Density-matrix conditions for the cyclononatetraenyl radical in the Hubbard model

The molecule is C₉H₉, with the SMILES [CH]1C=CC=CC=CC=C1. Its nine carbons, numbered in that order, have one π orbital each, and the nine bonds are 1–2–…–9 and 1–9. The Hamiltonian is H = −t Σ hᵢⱼ + U Σ nᵢ↑nᵢ↓, where hᵢⱼ = Σσ (c†ᵢσ cⱼσ + h.c.) hops along a bond. Here t = 1 and U = 4, so energies are in units of t.

We bound E₀, the lowest energy of this finite lattice model with nine π electrons and any spin, by minimizing ⟨H⟩ under conditions that every two-electron density matrix obeys. The dual solutions are verified in interval arithmetic.

Bounds are rounded outwards (lower ones down, upper ones up, after a tiny safety margin that can shift even round values). Gaps, gains and their percentages come from the printed numbers.

The Hückel levels are −2, −1.532 (twice), −0.347 (twice), 1 (twice) and 1.879 (twice), so nine free electrons leave an open shell, with three in the two orbitals at −0.347. The best determinant found gives E₀ ≤ −3.843 and a Lanczos vector of spin 1/2 over 15,876 determinants gives E₀ ≤ −5.016, a correlation energy of 1.173.

Averaged over spin rotations and the 18 permutations of the atoms that preserve H, the one- and two-electron density matrices have 130 distinct entries, which fix ⟨H⟩ and are tied by ⟨Σnᵢ⟩ = 9 and ⟨c†c(Σnᵢ − 9)⟩ = 0. Condition D asks for ⟨A†A⟩ ≥ 0 for every combination A of products cc, which gives blocks of 45 singlet and 36 triplet pairs. Alone, it lets all 36 electron pairs take the ground state of two electrons with the one-body terms divided by 8. That energy is at least −0.4715 for a singlet and −0.4416 for a triplet, so E₀ ≥ 36×(−0.4715) = −16.9740. This puts 7.34 electrons in one orbital.

Q does the same for c†c†, and G for c†c less a constant, with 81 charge and 81 spin operators. T1 and T2 ask for ⟨A†A + AA†⟩ ≥ 0 with A made of ccc or of c†cc, in which three-electron terms cancel; T2 has 729 spin-½ and 324 spin-3/2 operators. Symmetry splits the blocks further.

conditions | largest block | seconds | E₀ ≥ | gap/correlation energy
DQ | 25 | 0.2 | −7.475 | 210%
DG | 41 | 0.6 | −5.656 | 55%
DQG | 41 | 0.8 | −5.598 | 50%
DQG + T1 | 120 | 3.2 | −5.350 | 28%
DQG + T2 terms within a bond | 41 | 0.9 | −5.598 | 50%
DQG + T2 terms on any two atoms | 113 | 1.9 | −5.414 | 34%
DQG + T1 + T2 | 365 | 49 | −5.253 | 20%
DQG at Sᶻ = ½, without the spin average | 81 | 5.1 | −5.475 | 39%

The optima found violate the missing conditions by these lowest eigenvalues, for A with a unit vector of coefficients over distinct products of spin orbitals.

optimum | Q (singlet, triplet) | G (charge, spin) | T1 (spin ½, 3/2) | T2 (spin ½, 3/2)
D | −3.1, −3.1 | −7.6, −26 | −3.4, −3.4 | −26, −26
DQ | imposed | −0.55, −0.50 | −0.12, −0.076 | −0.60, −0.59
DG | −0.075, −0.018 | imposed | −0.099, −0.037 | −0.13, −0.064
DQG | imposed | imposed | −0.047, −0.048 | −0.065, −0.058
DQG + T1 | imposed | imposed | imposed | −0.018, −0.017

A most violated T2 operator at the DQG optimum has 1%, 18% and 81% of its weight on one, two and three atoms. Of the 0.345 that T1 and T2 gain together, T1 alone brings 72% and T2 within bonds 0%. Taking one block out of DQG lowers its unrounded bound by 0.282 for G's spin block, 0.093 for G's charge block, 0.054 for D's singlets and 0.051 for Q's singlets, and by under 0.001 for D's triplets or Q's triplets. Some of the uncertified optimal moments compare with the symmetry-averaged trial state's as follows.

moment | DQ | DQG | all five | trial state
⟨n₁↑n₁↓⟩ | 0.056 | 0.088 | 0.095 | 0.098
⟨h₁₂⟩ | 1.053 | 0.976 | 0.962 | 0.949
⟨S₁·S₂⟩ | −0.678 | −0.350 | −0.326 | −0.305
natural occupation 4 | 1.424 | 1.312 | 1.284 | 1.277
natural occupation 5 | 1.424 | 1.312 | 1.284 | 1.277
natural occupation 6 | 0.152 | 0.299 | 0.333 | 0.353

As U varies, the first three rungs give these lower bounds.

U | best determinant | trial spin | E₀ ≤ | DQ | DG | DQG | last gap/correlation energy
−4 | −21.049 | 1/2 | −22.337 | −144.001 | −23.658 | −23.609 | 99%
1 | −8.959 | 1/2 | −9.108 | −9.650 | −9.237 | −9.199 | 61%
2 | −6.800 | 1/2 | −7.391 | −8.718 | −7.720 | −7.674 | 48%
4 | −3.843 | 1/2 | −5.016 | −7.475 | −5.656 | −5.598 | 50%
8 | −1.980 | 1/2 | −2.859 | −5.991 | −3.560 | −3.502 | 73%
16 | −0.997 | 1/2 | −1.489 | −4.439 | −1.988 | −1.951 | 94%